Bounds on the charge gap of quinoline in the Pariser–Parr–Pople model

The molecule is C₉H₇N, with the SMILES c1ccc2ncccc2c1. Its 10 heavy atoms, numbered in that order, have one π orbital each, and the 11 bonds are 1–2–…–10, 1–10 and 4–9. The Hamiltonian is H = −t Σ hᵢⱼ + Σ εᵢnᵢ + U Σ nᵢ↑nᵢ↓ + Σ Vᵢⱼ(nᵢ − 1)(nⱼ − 1), where hᵢⱼ = Σσ (c†ᵢσ cⱼσ + h.c.) hops along a bond. Here t = 2.4 eV and U = 11.26 eV. The site energy εᵢ is −2 eV on nitrogen 5, and 0 elsewhere. The geometry is idealized as flat, with bonds of 1.4 Å and regular rings. The last sum has each pair of atoms once. At r Å apart, Vᵢⱼ is Ohno's form U/√(1 + (Ur/14.4)²) rounded to 0.01 eV, which at the shortest distances gives 7.59 eV at 1.40 Å, 5.25 eV at 2.425 Å and 4.68 eV at 2.80 Å.

E(N) is the lowest energy of this finite lattice model with N π electrons and any spin. We bound Δ = E(11) + E(9) − 2E(10), the model's ionization energy less its electron affinity.

Bounds are rounded outwards (lower ones down, upper ones up). Differences and percentages come from the printed numbers.

The Hückel levels are −5.8221, −4.1414, −3.4321, −2.4000, −1.8028, 1.1277, 2.4000, 2.8682, 3.8009 and 5.4016 eV, so 10 free electrons close a shell below a gap of 2.9305 eV. Atom by atom, the frontier orbitals are (0.32, −0.24, −0.51, −0.14, 0.36, 0.11, −0.28, −0.32, 0.04, 0.49) at −1.8028 eV and (0.19, 0.28, −0.33, −0.13, 0.40, −0.40, −0.22, 0.50, −0.02, −0.37) at 1.1277 eV. The interaction alone is least for occupations such as 1111111110, 1111111111 and 2111111111, with 9, 10 and 11 electrons.

energy | N = 9 | N = 10 | N = 11 | second difference
free electrons | −33.3940 | −35.1968 | −34.0691 | 2.9305
least interaction energy | 0 | 0 | 11.26 | 11.26
best determinant found (upper bounds) | −25.957 | −24.876 | −15.447 | 8.348
Lanczos vector (upper bounds) | −27.157 | −26.225 | −16.601 | 8.692

The Lanczos vectors have spins 1/2, 0 and 1/2. To prove Δ > 0, lower bounds on E(9) and E(11) must add up to more than 2×(−26.225) = −52.450 eV. For each N we minimize ⟨H⟩ over moments for which ⟨A†B⟩ is a positive semidefinite matrix and ⟨A†(Σnᵢ − N)⟩ = 0, and verify the dual solution in interval arithmetic. For N = 9 and 11 every multiplet has a member with total Sᶻ = ½, so that is fixed too. Rung 0 draws A and B from 1, cᵢσ, nᵢ, nᵢ↑nᵢ↓, cᵢ↑cᵢ↓ and the spins Sᵢ, and each later rung adds a family, all together with adjoints, spin-rotated images and i ↔ j.

rung | added | most moments | seconds | E(9) ≥ | E(10) ≥ | E(11) ≥ | Δ ≥ | Δ ≤
0 | – | 615 | 1.3 | −35.036 | −34.840 | −24.295 | −6.881 | 25.922
1 | nᵢ↓cᵢ↑ on the 10 atoms | 885 | 2.4 | −32.086 | −30.807 | −21.433 | −1.069 | 17.856
2 | c†ᵢσ cⱼσ′ and cᵢσ cⱼσ′ on the 11 bonds | 2615 | 30 | −29.039 | −27.721 | −18.328 | 5.083 | 11.684
3 | Sᶻᵢcⱼ↑ + S⁻ᵢcⱼ↓ on the 11 bonds | 3647 | 61 | −28.757 | −27.428 | −18.070 | 5.623 | 11.098

Rung 2 is the first to prove Δ > 0. By the last, 10 electrons are favoured over both 9 and 11 for every chemical potential between −26.225 + 28.757 = 2.532 and −18.070 + 26.225 = 8.155 eV. From rung 2 on, the interaction provably widens the free gap of 2.9305 eV. The last brackets on the three energies are 1.600, 1.203 and 1.469 eV wide, which makes that on Δ 5.475 eV wide, or 63% of the trial states' |Δ|.

Rung 2 gives these bounds when it is told less about the sector.

rung 2 with | E(9) ≥ | E(10) ≥ | E(11) ≥ | Δ ≥ | Δ ≤
no condition on Sᶻ | −29.490 | −27.721 | −18.766 | 4.194 | 11.684
only ⟨Σnᵢ⟩ = N | −29.490 | −27.721 | −18.766 | 4.194 | 11.684

These are some of the last rung's uncertified moments, with the trial states' in brackets.

moment | N = 9 | N = 10 | N = 11
⟨n₁⟩ | 0.889 (0.902) | 1.005 (1.006) | 1.103 (1.095)
⟨n₂⟩ | 0.884 (0.910) | 0.988 (0.989) | 1.096 (1.082)
⟨n₃⟩ | 0.841 (0.782) | 1.001 (1.002) | 1.131 (1.146)
⟨n₄⟩ | 0.918 (0.945) | 0.925 (0.920) | 0.919 (0.879)
⟨n₅⟩ | 1.090 (1.091) | 1.216 (1.223) | 1.370 (1.432)
⟨n₆⟩ | 0.785 (0.783) | 0.877 (0.865) | 1.005 (0.983)
⟨n₇⟩ | 0.906 (0.938) | 1.027 (1.033) | 1.118 (1.114)
Σ⟨nᵢ↑nᵢ↓⟩ | 1.505 (1.623) | 2.062 (2.054) | 2.547 (2.653)